An electron in a layer with image forces and an electric field: hypervirial bounds

In effective atomic units, H = −½ d²/dz² − 0.25/z + ½z acts in the 1D continuum region 0 < z < 3, with ψ = 0 on both walls. The 1/z term is the attraction to an image charge. The electric force is 0.5, towards the left wall. Use moments of the density to locate E, the lowest level, and its force on the wall at z = R = 3, meaning −∂E/∂R at fixed potential.

Bounds, including intermediate ones, are rounded outwards (lower ones down, upper ones up), and the e at which the search starts is rounded down. Gaps come from the printed numbers.

With z = 3x and e = 18E, u = ψ obeys −u″ + Qu = eu, where Q = −(3/2)/x + 27x. Let ∫u² dx = 1 and w = u′(1)². For g(0) = 0, the commutator with g∂ + ∂g gives ⟨Dg⟩ = g(1)w, where Dg = ½g‴ + 2(e − Q)g′ − Q′g. So
  g = x: w = 2e + (3/2)⟨1/x⟩ − 81⟨x⟩
  g = x²: w = 4e⟨x⟩ + 9/2 − 135⟨x²⟩
  g = x³: w = 6e⟨x²⟩ + 3 + (15/2)⟨x⟩ − 189⟨x³⟩
  g = x⁴: w = 8e⟨x³⟩ + 12⟨x⟩ + (21/2)⟨x²⟩ − 243⟨x⁴⟩
  g = x⁵: w = 10e⟨x⁴⟩ + 30⟨x²⟩ + (27/2)⟨x³⟩ − 297⟨x⁵⟩
  g = x⁶: w = 12e⟨x⁵⟩ + 60⟨x³⟩ + (33/2)⟨x⁴⟩ − 351⟨x⁶⟩
  g = x⁷: w = 14e⟨x⁶⟩ + 105⟨x⁴⟩ + (39/2)⟨x⁵⟩ − 405⟨x⁷⟩
If Dg > 0 inside and g(1) ≤ 0, the two sides have opposite signs, so no level has that e. Dg is linear in e, so checking two energies excludes all between. The windows below are placed knowing the levels, from local-energy bounds.

The term ½z is at least 0. Removing the wall at z = 3 lowers every level, to the Coulomb level n = 1, so E ≥ −0.25²/(2·1²) = −0.03125. The search therefore starts at e = −1.

g = 2x − 10x² + 14x³ − 7x⁴ has g(1) = −1 and
  x·Dg = e(4x − 40x² + 84x³ − 56x⁴) + 3 − 3x − 141x² + (2553/2)x³ − 2646x⁴ + 1701x⁵.
At e = −1 that is 3 − 7x − 101x² + (2385/2)x³ − 2590x⁴ + 1701x⁵, which stays above 2.2 on 0 < x < 1, coming closest near x = 0.10.
At e = 11 that is 3 + 41x − 581x² + (4401/2)x³ − 3262x⁴ + 1701x⁵, which stays above 0.11 on 0 < x < 1, coming closest near x = 0.28.
This excludes −1 ≤ e ≤ 11.

g = x − 19x³ + 48x⁴ − 46x⁵ + 16x⁶ has g(1) = 0 and
  x·Dg = e(2x − 114x³ + 384x⁴ − 460x⁵ + 192x⁶) + 3/2 − 57x + (705/2)x² − 876x³ + 3930x⁴ − 11400x⁵ + 13662x⁶ − 5616x⁷.
At e = 11 that is 3/2 − 35x + (705/2)x² − 2130x³ + 8154x⁴ − 16460x⁵ + 15774x⁶ − 5616x⁷, which stays above 0.017 on 0 < x < 1, coming closest near x = 0.13.
At e = 15 that is 3/2 − 27x + (705/2)x² − 2586x³ + 9690x⁴ − 18300x⁵ + 16542x⁶ − 5616x⁷, which stays above 0.051 on 0 < x < 1, coming closest near x = 0.25.
This excludes 11 ≤ e ≤ 15.

g = x − 72x² + 454x³ − 1077x⁴ + 1214x⁵ − 661x⁶ + 141x⁷ has g(1) = 0 and
  x·Dg = e(2x − 288x² + 2724x³ − 8616x⁴ + 12140x⁵ − 7932x⁶ + 1974x⁷) + 3/2 + 1038x − 9600x² + (69663/2)x³ − 109077x⁴ + (531219/2)x⁵ − (715617/2)x⁶ + 232011x⁷ − 57105x⁸.
At e = 26 that is 3/2 + 1090x − 17088x² + (211311/2)x³ − 333093x⁴ + (1162499/2)x⁵ − (1128081/2)x⁶ + 283335x⁷ − 57105x⁸, which stays above 1.3 on 0 < x < 1, coming closest near x = 0.22.
At e = 32 that is 3/2 + 1102x − 18816x² + (243999/2)x³ − 384789x⁴ + (1308179/2)x⁵ − (1223265/2)x⁶ + 295179x⁷ − 57105x⁸, which stays above 0.3 on 0 < x < 1, coming closest near x = 0.64.
This excludes 26 ≤ e ≤ 32.

Local-energy bounds show that the lowest level is the only one between e = 15 and 26, with the next Δ ≈ 30.4 higher. For each degree of g, linear programs extend chains of excluded windows inwards from those two values until the steps become small, each aimed part of the way to the known level and checked exactly. On what is left, any g with g(1) = 1 puts w between the extremes of Dg.
degree | new windows | e ≥ | e ≤ | gap/Δ | w ≥ | w ≤ | seconds
4 | 0 | 15 | 26 | 0.36 | 0 | 19 | 0.05
6 | 4 | 16.3 | 25.7 | 0.31 | 4 | 17 | 0.1
8 | 14 | 17.7 | 20.0 | 0.076 | 6.6 | 9.2 | 0.3
10 | 11 | 18.0 | 19.5 | 0.049 | 6.9 | 8.5 | 0.3
12 | 25 | 18.09 | 18.52 | 0.014 | 7.03 | 7.47 | 0.7
14 | 11 | 18.10 | 18.39 | 0.0095 | 7.03 | 7.34 | 0.5
16 | 4 | 18.11 | 18.38 | 0.0089 | 7.05 | 7.33 | 0.4
The best of these give 1.006 ≤ E ≤ 1.022, and the force w/(2R³) = w/54 lies between 0.1305 and 0.1358.

The eigenfunction has e ≈ 18.135, ⟨1/x⟩ ≈ 3.090, ⟨x⟩ ≈ 0.4177 and ⟨x²⟩ ≈ 0.2054 (uncertified), so the first relation reads w ≈ 36.270 + 4.635 − 33.834 ≈ 7.07.